Saturation field of competing exchange on the Shastry–Sutherland lattice with the diagonals of its squares, J = (0.6, −1, 0.5)

Spins 1/2 sit on the infinite Shastry–Sutherland lattice with the diagonals of its squares. Its 2D cell has four sites (A1 to A4), and A3(0,−1) is A3 shifted by (0,−1) cells. Each cell's 14 bonds form three symmetry classes:
class 1, J₁ = 0.6: A1–A3, A1–A3(0,−1), A1–A4, A1–A4(−1,0), A2–A3, A2–A3(1,0), A2–A4, A2–A4(0,1) (making a connected net)
class 2, J₂ = −1: A1–A2(−1,0), A3–A4(0,1) (making dimers)
class 3, J₃ = 0.5: A1–A2, A1–A2(−1,−1), A3–A4, A3–A4(−1,1) (diagonals, making chains)
H = Σ J Sᵢ·Sⱼ − h Σ Sᶻᵢ counts each bond once, with ħ = 1. Bound h*, the least h at which the fully polarized state is a ground state.

Bounds are rounded outwards (lower ones down, upper ones up), and a tiny safety margin can shift even round values. Gaps come from the printed bounds.

Let p₁, p₂, p₃ average the singlet projector Π = 1/4 − S·S by class, and n average ν = 1/2 − Sᶻ. A cell's energy exceeds the polarized state's by −4.8 p₁ + 2p₂ − 2p₃ + 4hn. Since 0 ≤ Πᵢⱼ ≤ νᵢ + νⱼ, and the antiferromagnetic couplings sum to 3.4 at A1, h* ≤ 3.4.

Give a magnon, or one flipped spin, the amplitudes u = 1, 1, −1, −1 on A1, A2, A3, A4 in every cell. A bond's Π is then (Δu)²/2, and by class Σ(Δu)² is 8 × 2² = 32, 0 and 0. So h* ≥ (0.6 × 32)/(2 × 4) = 12/5 = 2.4.

A search for compact bound states of two, three or four magnons found none that beats one magnon.

Spread the coefficients of −4.8 p₁ + 2p₂ − 2p₃ + 4hn over a cluster to make an operator W, perhaps with added terms whose weights cancel over equivalent places. If W ≥ 0, then summing its symmetry copies shows that no state lies below the polarized one, so h* ≤ h. Here is one of 12 clusters tried with tuned weights, the best trade-off of bound and simplicity in its size range:
I, a class-3 bond with four of its ten neighbours: A1, A2, A3, A4, A3(0,−1), A4(0,1)
The table has the best h at which a search by Newton's method certified each, to 0.001, with the number of free weights in brackets.
cluster | sites | equal weights | tuned weights | added pair terms | added three-site terms | gap relative to 2.400 | seconds
I | 6 | 3.414 | 2.401 (5) | 2.401 (11) | 2.401 (16) | 0.042% | 0.7

At h = 2.41, number the sites of I from 1 to 6 and share out these weights evenly:
Π, class 1, total −4.8: −2 over 1–3, 2–4; −1.2 over 1–4, 2–3; −1.6 over 1–5, 2–6
Π, class 2, total 2: 2 over 3–6, 4–5
Π, class 3, total −2: −1 over 1–2; −1 over 3–4
ν, total 9.64: 4.8 over 1, 2; 3.24 over 3, 4; 1.6 over 5, 6
With 1 to 6 flipped spins, W's lowest levels are 0.0054, 0.25, 0.72, 2.0, 5.0, 9.6. Interval Cholesky factorization proves W ≥ 0.0053 outside the polarized state, where it vanishes, so h* ≤ 2.41. The table's 2.401 comes from a separate certificate at that h, with the weights tuned to seven decimals.

The best upper bound is the table's entry for I with tuned weights, whose certificate isn't printed. So 2.400 ≤ h* ≤ 2.401. The two sides are only 0.001 apart.